When do the charges 3 and −5 bind the state (0,0,2)?

An electron in ℝ³ has H = −½Δ − 3/r_A + 5/r_B in atomic units, with A and B fixed R apart. In ξ = (r_A+r_B)/R and η = (r_B−r_A)/R, that state has axial angular momentum m = 2, no node in ξ and no node in η. We enclose the critical distance R* beyond which its energy E is negative.

Bounds are rounded outwards (lower ones down, upper ones up). Gaps and percentages come from the printed bounds, and the last table's shares are rounded down.

Far apart it is A's n = 3 parabolic state with n₁ = 0 and n₂ = 0, and E ≈ −1/2 + 5/R, whose first two terms cancel at R = 10. By scaling, a level once bound stays so as R grows. At zero energy, 2r_Ar_B·H splits into X = −∂(ξ²−1)∂ + 4/(ξ²−1) + 2Rξ and Y = −∂(1−η²)∂ + 4/(1−η²) − 8Rη. The state is bound exactly when X's lowest eigenvalue α and Y's lowest β have α + β < 0.
Put κ² = 4R and x = κ(ξ−1). Expand in Laguerre functions, f = x e^(−x/2) Σ cₖLₖ⁽²⁾(x), whose squared norms go as the binomials C(k+2,2). X is the diagonal κ(2k+3) + κ²/2 + ¼, plus D†D with D = x d/dx + ½, minus 2κ/(x+2κ). D†D is a sum of squares, Σ ¼C(k+2,2)[k·cₖ₋₁ − (k+3)cₖ₊₁]². The last term is −1 plus more squares, since f²x/(x+2κ) is the minimum of (f−d)² + xd²/(2κ) over a second series d with coefficients dₖ. On series Σ (2l+1)uₗPₗ⁽²⁾(η) of associated Legendre functions, Y has the form Σ C(l+2,4)[(2l+1)(l²+l−8R)uₗ² + 8R(l+3)(uₗ−uₗ₊₁)²]. Dropping squares lowers every eigenvalue, setting coefficients to zero raises it, and the negative pivots of Gaussian elimination count a form's negative eigenvalues. Forms are shown rounded, but their pivots come from the exact ones.

Take κ = 6, so R = 9, and drop the squares that reach k ≥ 3 or l ≥ 10. X − 36 leaves a tail ≥ 35.2 and
−0.75c₀² + 33.75c₁² + 139.5c₂² + 0.25(3c₁)² + 0.75(c₀ − 4c₂)² + (c₀ − d₀)² + 3(c₁ − d₁)² + 6(c₂ − d₂)² + 0.25(d₀ − d₁)² + (d₁ − d₂)²,
with the pivots 1.25 (d₀), 0.200 (c₀), 4.00 (d₁), 36.8 (c₁), 6.73 (d₂), 103 (c₂), so α ≥ 36. Y + 36 leaves a tail ≥ 74.0 and this matrix:
l | diagonal | to l+1 | pivot
2 | 210 | −360 | 210
3 | 1680 | −2160 | 1063
4 | 7560 | −7560 | 3170
5 | 25410 | −20160 | 7382
6 | 70980 | −45360 | 15926
7 | 173880 | −90720 | 44687
8 | 385560 | −166320 | 201387
9 | 504900 | – | 367541
With no negative pivot, β ≥ −36, so R* ≥ 9.

Take κ = 6.1, so R = 9.3025, and zero the coefficients with k ≥ 3 or l ≥ 10. X − 37.5 leaves the form
−1.345c₀² + 32.57c₁² + 138.3c₂² + 0.25(3c₁)² + 0.75(c₀ − 4c₂)² + 1.5(2c₁)² + 2.5(3c₂)² + (c₀ − d₀)² + 3(c₁ − d₁)² + 6(c₂ − d₂)² + 0.2459(d₀ − d₁)² + 0.9836(d₁ − d₂)² + 2.459d₂²,
with the pivots 1.25 (d₀), −0.398 (c₀), 4.28 (d₁), 41.7 (c₁), 9.21 (d₂), 197 (c₂), so α < 37.5. Y + 37.5 leaves this matrix:
l | diagonal | to l+1 | pivot
2 | 217.5 | −372.1 | 218
3 | 1733 | −2233 | 1096
4 | 7763 | −7814 | 3214
5 | 25988 | −20838 | 6991
6 | 72345 | −46885 | 10232
7 | 176715 | −93769 | −38108
8 | 390915 | −171910 | 621642
9 | 799425 | – | 751885
With one negative pivot, β < −37.5, so R* < 9.3025.

With R tuned, longer cuts close in on R*:
Laguerre terms | Legendre terms | R* ≥ | R* < | gap/R* | time
2 | 2 | 3.6 | 50.6 | 517% | 6 ms
2 | 4 | 6.5 | 10.1 | 40% | 6 ms
2 | 6 | 8.65 | 9.14 | 5.4% | 6 ms
3 | 8 | 9.0787 | 9.0840 | 0.058% | 8 ms
4 | 10 | 9.0810 | 9.0837 | 0.030% | 10 ms
6 | 10 | 9.083360 | 9.083404 | 0.00048% | 10 ms
9 | 10 | 9.0833926 | 9.0833990 | 7.0×10⁻⁵% | 20 ms
The estimate 10 was 10% too large.

Past 9.08, separation at E < 0 encloses the energy:
R | E | share of −1/2, at least | large-R series
10 | [−0.0367, −0.0366] | 7.3% | 0
12 | [−0.104, −0.103] | 20% | −0.0833
15 | [−0.177, −0.176] | 35% | −0.167
18 | [−0.228, −0.227] | 45% | −0.222
27 | [−0.317, −0.316] | 63% | −0.315
45 | [−0.390, −0.389] | 77% | −0.389